Lower bounds from spin-reflection positivity for the nonatetraenyl radical in the Pariser–Parr–Pople model

The molecule is C₉H₁₁, with the SMILES [CH2]C=CC=CC=CC=C. Its nine carbons, numbered in that order, have one π orbital each, and the eight bonds are 1–2–…–9. The Hamiltonian is H = −t Σ hᵢⱼ + U Σ nᵢ↑nᵢ↓ + Σ Vᵢⱼ(nᵢ − 1)(nⱼ − 1), where hᵢⱼ = Σσ (c†ᵢσ cⱼσ + h.c.) hops along a bond. Here t = 2.4 eV and U = 11.13 eV. The geometry is idealized as flat, with bonds of 1.4 Å and 120° angles; 1–2–3–4, 2–3–4–5, 3–4–5–6, 4–5–6–7, 5–6–7–8 and 6–7–8–9 are trans. The last sum has each pair of atoms once. At r Å apart, Vᵢⱼ is the Mataga–Nishimoto form U/(1 + Ur/14.4) rounded to 0.01 eV, which at the shortest distances gives 5.35 eV at 1.40 Å, 3.87 eV at 2.425 Å and 2.88 eV at 3.70 Å.

E(M) is the lowest energy of this finite lattice model with nine π electrons and Sᶻ = M, that is, with total spin at least M. We certify these energies and the spin gap.

Bounds are rounded outwards (lower ones down, upper ones up), unless marked ≈. Differences and percentages come from the printed numbers, and errors marked < are rounded up.

Atoms 1, 3, 5, 7 and 9 form one sublattice, against four in the other, and we start from half the difference, M = 1/2. Exchange particles and holes for the down spins, with a sign on one sublattice. A state becomes a 126×126 matrix W, indexed by the occupations a of five up electrons and b of five down holes. H acts as L(W) = TW + WT + D∘W, where T is the spinless hopping, ∘ multiplies entries, and D(a, b) = ½Σᵢⱼ Vᵢⱼ(aᵢ − bᵢ)(aⱼ − bⱼ) with Vᵢᵢ = 11.13 eV. Moving one electron from atom 1 to 2 costs D = 11.13 − 5.35 = 5.78 eV. The matrix V has no eigenvalue below 4.98 eV, so the cross term −a·Vb is minus a Gram matrix.

Replacing a Hermitian W by |W| can't raise that term and changes no other, so some lowest state has W₀ ⪰ 0 (Lieb). If W ≻ 0 and L(W) ⪰ eW, then E(1/2) tr(W₀W) = tr(W₀L(W)) ≥ e tr(W₀W). This matrix form of Barta's bound needs only 126×126 factorizations for 15,876 amplitudes. The Hückel levels are ±4.5651, ±3.8833, ±2.8214, ±1.4833 and 0 eV. W = 1 has L(W) = 2T, so the lowest five give e ≈ 2×(−12.7531) = −25.5062 eV. The best determinant found gives −13.29257 eV and a converged Lanczos vector −15.05896 eV. Errors below are measured from the latter, as shares of the correlation energy between the two, 1.76639 eV.

The matrix exp(−βT) is a projected spin-density-wave state, and multiplying its entries by exp(−gD), a Jastrow factor, keeps it positive (β and g are in 1/eV). With tr W² = 1 and δ = 10⁻⁷ added to the diagonal, the largest e and the Rayleigh quotient bracket E(1/2) (a dash is below −100):

β | g = 0 | g = 0.02 | g = 0.05 | g = 0.07 | g = 0.1
0.15 | [−18.3, −10.8] | [−18.8, −10.1] | [−19.6, −9.0] | [−20.1, −8.3] | [−20.7, −7.3]
0.3 | [−46, −13.7] | [−20.1, −13.6] | [−16.8, −13.2] | [−17.3, −12.7] | [−18.1, −11.7]
0.4 | [–, −13.8] | [−45, −14.17] | [−16.6, −14.22] | [−16.3, −13.9] | [−17.1, −13.2]
0.7 | [–, −12.9] | [–, −13.8] | [−33, −14.61] | [−20.2, −14.82] | [−17.0, −14.66]
1.5 | [–, −12.0] | [–, −13.0] | [−60, −14.13] | [−45, −14.55] | [−33, −14.72]
3 | [–, −11.7] | [–, −12.8] | [−86, −13.9] | [−61, −14.38] | [−44, −14.60]

The best lower bound here, at β = 0.4 and g = 0.07, errs by 70%, and the best upper bound, at β = 0.7 and g = 0.07, by 14%. Lanczos vectors grown from W = 1 needn't be positive, so δ is tuned for their lower bounds.

steps | least eigenvalue of W | δ | E(1/2) ≥ | error | E(1/2) ≤ | error
4 | −0.03 | 0.1 | −18.06 | 170% | −13.003 | 116%
8 | −0.009 | 0.1 | −17.03 | 112% | −14.888 | 9.7%
12 | −0.002 | 0.03 | −17.29 | 126% | −15.040 | 1.1%
16 | −4×10⁻⁴ | 0.003 | −15.91 | 48% | −15.05819 | 0.044%
24 | −2×10⁻⁵ | 10⁻⁴ | −15.101 | 2.4% | −15.05896 | <0.0006%
32 | 6×10⁻⁷ | 10⁻⁵ | −15.0629 | 0.22% | −15.05896 | <0.0006%

After 74 Lanczos steps, W's eigenvalues begin 0.853, 0.274, 0.231, 0.175 and 0.165. With δ = 10⁻⁷ it proves −15.05899 ≤ E(1/2) ≤ −15.05896 eV, in 0.1 s. Other sectors go the same way.

M | size of W | free electrons | E(M) ≥ | E(M) ≤ | E(M) − E(M − 1)
1/2 | 126 | −25.5062 | −15.0590 | −15.0589 | –
3/2 | 84 | −22.5396 | −13.1765 | −13.1764 | [1.8824, 1.8826]
5/2 | 36 | −16.8968 | −9.6711 | −9.6710 | [3.5053, 3.5055]
7/2 | 9 | −9.1302 | −5.0947 | −5.0946 | [4.5763, 4.5765]
9/2 | 1 | 0.0000 | 0.0000 | 0.0000 | [5.0946, 5.0947]

So the ground state is a doublet, and the lowest state of higher spin is 1.8824 to 1.8826 eV above it, against 2.9666 eV for free electrons.